Eight impenetrable particles of unequal masses

Point particles of masses 4, 1, 1, 4, 4, 4, 4 and 4 keep that order in a hard box of length 1. H = −Σ(1/mᵢ)∂ᵢ², and ψ vanishes at every contact, so this is a billiard in an 8-simplex. Bound its ground energy E, in units of π².

Bounds are rounded outwards (lower ones down, upper ones up). Percentages come from the printed bounds.

Equal masses m are free fermions with E = 204/m, and adding mass lowers E, so 51 ≤ E ≤ 204.

Let s₀, …, s₈ be the gaps. Their product φ is positive, and its local energy Hφ/φ, whose minimum is a lower bound (Barta), is 1/(2s₀s₁) + 2/(s₁s₂) + 2/(s₂s₃) + 1/(2s₃s₄) + 1/(2s₄s₅) + 1/(2s₅s₆) + 1/(2s₆s₇) + 1/(2s₇s₈). Apply AM–GM with the weights (5, 7, 8, 4, 5, 5, 4, 6)/44. The resulting monomial is least at s = (5, 12, 15, 12, 9, 10, 9, 10, 6)/88, so π²E ≥ 8×44³/(5⁵·6⁶·7⁷·8⁸·9¹⁸·10²⁰·12²⁴·15¹⁵·16⁸·20¹⁵·24⁶)^(1/44), or E ≥ 46.75.

Dropping the kinetic energy of every (k + 1)-th particle turns it into a wall that may stand anywhere. A block between walls costs e/length², and by Hölder the blocks together cost at least (Σ∛e)³. Unequal blocks are triangles and tetrahedra, certified by finite elements. Their e and all cube roots are rounded down.

k | frozen particles | blocks' masses and e | cost
1 | 1, 3, 5, 7 | (1) 1; (4) 1/4; (4) 1/4; (4) 1/4 | (1 + 0.629 + 0.629 + 0.629)³ ≥ 24.06
1 | 2, 4, 6, 8 | (4) 1/4; (1) 1; (4) 1/4; (4) 1/4 | (0.629 + 1 + 0.629 + 0.629)³ ≥ 24.06
2 | 1, 4, 7 | (1, 1) 5; (4, 4) 5/4; (4) 1/4 | (1.709 + 1.077 + 0.629)³ ≥ 39.82
2 | 2, 5, 8 | (4) 1/4; (1, 4) 2.812; (4, 4) 5/4 | (0.629 + 1.411 + 1.077)³ ≥ 30.28
2 | 3, 6 | (4, 1) 2.812; (4, 4) 5/4; (4, 4) 5/4 | (1.411 + 1.077 + 1.077)³ ≥ 45.30
3 | 1, 5 | (1, 1, 4) 9.474; (4, 4, 4) 7/2 | (2.115 + 1.518)³ ≥ 47.95
3 | 2, 6 | (4) 1/4; (1, 4, 4) 6.327; (4, 4) 5/4 | (0.629 + 1.849 + 1.077)³ ≥ 44.92
3 | 3, 7 | (4, 1) 2.812; (4, 4, 4) 7/2; (4) 1/4 | (1.411 + 1.518 + 0.629)³ ≥ 45.04
3 | 4, 8 | (4, 1, 1) 9.474; (4, 4, 4) 7/2 | (2.115 + 1.518)³ ≥ 47.95

Each particle moves in k of its k + 1 rows, so E ≥ 24.06 + 24.06 ≥ 48.12, E ≥ (39.82 + 30.28 + 45.30)/2 ≥ 57.70 and E ≥ (47.95 + 44.92 + 45.04 + 47.95)/3 ≥ 61.95. From above, try Πsᵃ, with a power a for each gap.

gap | adjacent Σ1/m | a | Σ(1/m)/(2a − 1) | mean s
s₀ | 1/4 | 1 | 1/4 | 3/34 = 0.088
s₁ | 1/4 + 1 = 5/4 | 7/4 | 1/2 | 4.5/34 = 0.132
s₂ | 1 + 1 = 2 | 2 | 2/3 | 5/34 = 0.147
s₃ | 1 + 1/4 = 5/4 | 7/4 | 1/2 | 4.5/34 = 0.132
s₄ | 1/4 + 1/4 = 1/2 | 5/4 | 1/3 | 3.5/34 = 0.103
s₅ | 1/4 + 1/4 = 1/2 | 5/4 | 1/3 | 3.5/34 = 0.103
s₆ | 1/4 + 1/4 = 1/2 | 5/4 | 1/3 | 3.5/34 = 0.103
s₇ | 1/4 + 1/4 = 1/2 | 5/4 | 1/3 | 3.5/34 = 0.103
s₈ | 1/4 | 1 | 1/4 | 3/34 = 0.088

With Σ(2a + 1) = 34 and the fourth column's sum, Dirichlet's integral gives π²E ≤ 33×32×(7/2)/4. A polynomial factor improves on it:

degree | terms | E ≤ | excess over 61.95 | time
0 | 1 | 93.63 | 51% | 6 ms
1 | 9 | 92.54 | 49% | 6 ms
2 | 45 | 85.26 | 38% | 10 ms
3 | 165 | 83.02 | 34% | 40 ms

So 61.95 ≤ E ≤ 83.02, where the lower bound is that of k = 3. The last trial state has the mean gaps (0.082, 0.138, 0.161, 0.139, 0.101, 0.100, 0.100, 0.099, 0.080).